Handy–Bessis bounds for a superconducting island with Josephson energy −6 cos φ + 0.4 sin 2φ − 0.6 sin 3φ

A superconducting island has H = 4n² + V in units of its charging energy e²/2C, with V = −6 cos φ + 0.4 sin 2φ − 0.6 sin 3φ. The phase φ has period 2π, and n = −i d/dφ counts Cooper pairs, with no cut-off. V has a local minimum of −6.08 at φ ≈ 0.145; a local maximum of 6.43 at φ ≈ −2.84. Bound the lowest level, E₀.

Bounds, including derived ones, are rounded outwards (lower ones down, upper ones up). Widths come from the printed numbers.

The lowest state has no node, so cₜ = ∫ψ cos tφ dφ and sₜ = ∫ψ sin tφ dφ are the moments of a positive measure. For a test function h, (H − E)h = R with
  R = −4h″ + (−6 cos φ + 0.4 sin 2φ − 0.6 sin 3φ − E)h.
At E = E₀, ∫Rψ dφ = 0. Taking h = cos tφ and sin tφ gives
  −3cₜ₊₁ + [4t² − E]cₜ − 3cₜ₋₁ − 0.3sₜ₊₃ + 0.2sₜ₊₂ − 0.2sₜ₋₂ + 0.3sₜ₋₃ = 0
  0.3cₜ₊₃ − 0.2cₜ₊₂ + 0.2cₜ₋₂ − 0.3cₜ₋₃ − 3sₜ₊₁ + [4t² − E]sₜ − 3sₜ₋₁ = 0
With c₀ = 1, in terms of E, c₁, s₁, c₂, s₂ and c₃,
  s₃ = (−5E − 30c₁ + 2s₂)/3
  c₄ = (−2c₁ − 40s₁ + 10Es₁ + 3c₂ + 30s₂ + 2c₃)/3
  s₄ = (−90 − 10E + 60c₁ − 30Ec₁ + 6s₁ − 90c₂ − 5s₂)/9
  c₅ = (−6 − 150E − 895c₁ + 10s₁ + 20Es₁ + 6c₂ − 360s₂ + 30Es₂ + 4c₃)/9
  s₅ = (−180 − 20E − 150c₁ − 60Ec₁ − 15s₁ + 1260c₂ − 90Ec₂ − 10s₂ − 270c₃)/27

Their Toeplitz matrix must be positive. Where that fails, some h has R > 0, which the integral above forbids at E₀. At E = −5,
  h = 2 + cos φ
  h″ = −cos φ
  R = 7 − 3 cos φ + 0.2 sin φ − 3 cos 2φ + 0.5 sin 2φ − sin 3φ − 0.3 sin 4φ
R is positive, with minimum 0.74 at φ ≈ 0.165. As h > 0 too, the local energy E + R/h exceeds E, and E₀ > −5 (Barta).
At E = −3.1,
  h = 670 + 580 cos φ + 20 sin φ + 100 cos 2φ + cos 3φ + 10 sin 3φ
  h″ = −580 cos φ − 20 sin φ − 400 cos 2φ − 9 cos 3φ − 90 sin 3φ
  R = 334 − 196 cos φ + 227.8 sin φ + 161 cos 2φ + 4 sin 2φ − 264.9 cos 3φ + 105 sin 3φ + 3 cos 4φ − 184 sin 4φ − 2 cos 5φ − 29.8 sin 5φ + 3 cos 6φ − 0.3 sin 6φ
R is positive, with minimum 12 at φ ≈ −2.24. Also h > 0, so E₀ > −3.1.
At E = −2.6,
  h = −116.3 − 120 cos φ + 6 sin φ − 20 cos 2φ + 2 sin 2φ − cos 3φ − 2 sin 3φ
  h″ = 120 cos φ − 6 sin φ + 80 cos 2φ − 8 sin 2φ + 9 cos 3φ + 18 sin 3φ
  R = 58.62 − 34 cos φ + 15.8 sin φ − 10.8 cos 2φ + 14.68 sin 2φ + 20.2 cos 3φ − 37.42 sin 3φ + 4.4 cos 4φ + 38 sin 4φ + cos 5φ + 5.8 sin 5φ − 0.6 cos 6φ + 0.3 sin 6φ
R is positive, with minimum 1.1 at φ ≈ −0.451. Here h < 0, so the local energy E + R/h is below E, and E₀ < −2.6.
The table has the best bounds found as more moments are used, each with an exactly checked h. Diagonalization guides the search for E. The interval's width is relative to the first excitation energy, E₁ − E₀ ≈ 6.11.

moments up to | matrix size | E₀ | width | seconds
harmonic 4 | 5 | [−4.4, 0.1] | 0.74 | 0.03
harmonic 6 | 7 | [−3.02, −2.64] | 0.062 | 0.03
harmonic 8 | 9 | [−2.8411, −2.8344] | 0.0011 | 0.05
harmonic 10 | 11 | [−2.83784, −2.83763] | 3.4×10⁻⁵ | 0.07
harmonic 12 | 13 | [−2.8377334, −2.8377312] | 3.6×10⁻⁷ | 0.1
harmonic 14 | 15 | [−2.83773235, −2.83773232] | 4.9×10⁻⁹ | 0.2

E₀ is concave in the coefficient of sin 3φ in V, with slope ⟨sin 3φ⟩. The same method gives E₀ ≥ −2.8393237 at −0.8 and E₀ ≥ −2.8375401 at −0.4. The chords to E₀ ≤ −2.83773232 at −0.6 put ⟨sin 3φ⟩ in [0.0009, 0.0080], and diagonalization gives 0.0045.

Perturbation theory about the free island multiplies its lowest state by 1 + h₁ + h₂ + …, with
  h₁ = (180 cos φ − 3 sin 2φ + 2 sin 3φ)/120
Its partial sums, of the terms as rounded, compare with the best bounds on E₀ as follows.

order | energy term | sum | (sum − nearer bound)/(E₁ − E₀)
0 and 1 | 0 | 0 | 0.46
2 | −4.51 | −4.51 | −0.27
3 | 7/400 ≈ 0.02 | −4.49 | −0.27
4 | ≈ 4.41 | −0.08 | 0.45
5 | ≈ −0.02 | −0.10 | 0.45
6 | ≈ −9.12 | −9.22 | −1.0

Let E* be the lowest level for V = −6 cos φ + 0.4 sin 2φ − 0.3 sin 3φ. With test functions h,
  R = −4h″ + (−6 cos φ + 0.4 sin 2φ − 0.3 sin 3φ − E)h
  −3cₜ₊₁ + [4t² − E]cₜ − 3cₜ₋₁ − 0.15sₜ₊₃ + 0.2sₜ₊₂ − 0.2sₜ₋₂ + 0.15sₜ₋₃ = 0
  0.15cₜ₊₃ − 0.2cₜ₊₂ + 0.2cₜ₋₂ − 0.15cₜ₋₃ − 3sₜ₊₁ + [4t² − E]sₜ − 3sₜ₋₁ = 0
  s₃ = (−10E − 60c₁ + 4s₂)/3
  c₄ = (−4c₁ − 80s₁ + 20Es₁ + 3c₂ + 60s₂ + 4c₃)/3
  s₄ = (−180 − 40E − 60Ec₁ + 12s₁ − 180c₂ + 7s₂)/9
At E = −2.95,
  h = 101 + 90 cos φ − 2 sin φ + 15 cos 2φ − 2 sin 2φ + cos 3φ + 0.5 sin 3φ
  h″ = −90 cos φ + 2 sin φ − 60 cos 2φ + 8 sin 2φ − 9 cos 3φ − 4.5 sin 3φ
  R = 27.475 − 25.5 cos φ + 7.65 sin φ + 11.55 cos 2φ − 6.5 sin 2φ − 5.65 cos 3φ + 13.175 sin 3φ − 2.9 cos 4φ − 12 sin 4φ − 0.4 cos 5φ − 2.05 sin 5φ + 0.075 cos 6φ − 0.15 sin 6φ
R is positive, with minimum 2.2 at φ ≈ 0.178. Also h > 0, so E* > −2.95.
At E = −2.72,
  h = −64.5 − 65 cos φ + sin φ − 10 cos 2φ + 1.4 sin 2φ − cos 3φ − 0.3 sin 3φ
  h″ = 65 cos φ − sin φ + 40 cos 2φ − 5.6 sin 2φ + 9 cos 3φ + 2.7 sin 3φ
  R = 19.885 − 19.87 cos φ − 8.78 sin φ + 10.65 cos 2φ + 8.058 sin 2φ − 8.92 cos 3φ − 9.466 sin 3φ + 2.87 cos 4φ + 8.65 sin 4φ + 0.27 cos 5φ + 1.3 sin 5φ − 0.045 cos 6φ + 0.15 sin 6φ
R is positive, with minimum 1.1 at φ ≈ −0.277. Here h < 0, so the local energy E + R/h is below E, and E* < −2.72.
Moments up to harmonic 14 put E* in [−2.83796853, −2.83796852], and E* − E₀ in [−0.00023621, −0.00023617].